Partition function of an Ising ferromagnet on a small-world ring

Spins σ = ±1 on sites a to m have H = −ΣJσσ′ over 21 bonds.
J = 1: ab, am, bc, bf, cd, cf, de, df, fg, gj, hi, ik, kl, lm
J = 2: fl, gh, hl, jk, jl
J = 3: ef, ij
Bound ln Z at kT = 3.

Bounds are rounded outwards (lower ones down, upper ones up), and the gaps between them come from the printed numbers.

As a trial state, keep only the tree ab, bf, cf, df, ef, fl, gh, hl, ij, jk, jl, lm. Correlations multiply along it, with t₁ = tanh(1/3) = 0.32151, t₂ = tanh(2/3) = 0.58278 and t₃ = tanh(1) = 0.76159, so the other bonds' J⟨σσ⟩ are: am via bfl, t₁³t₂; bc via f, t₁²; cd via f, t₁²; de via f, t₁t₃; fg via lh, t₂³; gj via hl, t₂³; hi via lj, t₂²t₃; ik via j, t₂t₃; kl via j, t₂². Gibbs–Bogoliubov adds (2t₁² + t₁t₃ + t₂² + t₂t₃ + 2t₂³ + t₂²t₃ + t₁³t₂)/T to 13 ln 2 + 5 ln cosh(1/3) + 2 ln cosh(1) + 5 ln cosh(2/3), so ln Z ≥ 11.824. Retuning the tree's correlations gives 12.259, with df moving most, to 0.68.

If a random tree contains each bond with probability ρ, then H is the mean of tree models with couplings J/ρ, and convexity bounds ln Z from above. With the two trees
ab, bf, cd, de, ef, fg, gh, hl, ij, ik, jl, lm
am, bc, cf, df, ef, fl, gj, hi, ij, jk, kl, lm
equally likely, ln Z ≤ 13 ln 2 + (13/2) ln cosh(2/3) + 2 ln cosh(1) + (5/2) ln cosh(4/3) + ln cosh(1/3) ≤ 13.051. Weighting all spanning trees by Π|J| makes ρ = |J| times the effective resistance: it runs from about 0.38 on ik to about 0.83 on ef. The unrounded values give 13.042.

Any n sites can hold Σρ ≤ n − 1, and within that limit the best ρ evens out |J|/ρ. Taking the densest part each time, and then contracting it, gives the bonds among e, f, g, h, i, j, k, l, with Σ|J| = 21 for seven tree bonds; then bc, bf, cd, cf, de, df, with Σ|J| = 6 for three tree bonds; then ab, am, lm, with Σ|J| = 3 for two tree bonds. So ln Z ≤ 13 ln 2 + 7 ln cosh(1) + 3 ln cosh(2/3) + 2 ln cosh(1/2) ≤ 12.911, whatever the signs.

Splitting Z by the relative signs of some spins merges them into one, which feels the sum of their fields. Each line bounds one branch's ln Z with its own best ρ, after any constant ΣJσσ′/T among the merged spins.
h = j: field 3g + 4i + 2k + 4l; 12 ln 2 + 3 ln cosh(4/3) + 3 ln cosh(1) + 3 ln cosh(2/3) + 2 ln cosh(1/2) ≤ 12.604
h = −j: field g − 2i − 2k; 12 ln 2 + ln cosh(1) + 2 ln cosh(5/6) + 4 ln cosh(2/3) + 4 ln cosh(1/2) ≤ 10.689
h = j = k: field 3g + 5i + 5l; 2/3 + 11 ln 2 + 2 ln cosh(5/3) + 3 ln cosh(1) + 3 ln cosh(2/3) + 2 ln cosh(1/2) ≤ 12.4725
h = j = −k: field 3g + 3i + 3l; −2/3 + 11 ln 2 + 5 ln cosh(1) + 3 ln cosh(2/3) + 2 ln cosh(1/2) ≤ 9.9896
h = −j = k: field g − i + l; −2/3 + 11 ln 2 + ln cosh(1) + 4 ln cosh(2/3) + 4 ln cosh(1/2) + ln cosh(1/3) ≤ 8.7567
h = −j = −k: field g − 3i − l; 2/3 + 11 ln 2 + 2 ln cosh(1) + 4 ln cosh(2/3) + 4 ln cosh(1/2) ≤ 10.4693
The table sums Z over these branches and those of further splits, giving each its own retuned tree for the lower bound. The spins are picked greedily for the upper bound, in an untimed search. Gaps are relative to ln Z − 13 ln 2, which by enumeration is 3.439.
spins merged | ln Z ≥ | ln Z ≤ | gap | time
hj | 12.306 | 12.742 | 13% | 0.1 s
hjk | 12.288 | 12.690 | 12% | 0.2 s
hjkf | 12.332 | 12.636 | 8.8% | 0.3 s
hjkfc | 12.404 | 12.530 | 3.7% | 0.3 s
hjkfcd | 12.411 | 12.499 | 2.6% | 0.6 s
hjkfcde | 12.411 | 12.499 | 2.6% | 1 s
hjkfcdeg | 12.411 | 12.499 | 2.6% | 2 s

Of five rings of 3 bonds, none is frustrated; of nine rings of 4 bonds, none is frustrated. Enumeration gives the levels −30 (×2), −26 (×6), −24 (×10), −22 (×20), … and ln Z = 12.450. Bethe's choice ρ = 1 gives 11.680, which the bounds already show to be too low. At other temperatures, without branching, ln Z is bounded as follows.
T | tree ≥ | exact | reweighted ≤
12 | 9.17 | 9.20 | 9.29
6 | 9.70 | 9.82 | 10.08
3/2 | 20.93 | 21.02 | 21.28
3/4 | 40.70 | 40.71 | 40.75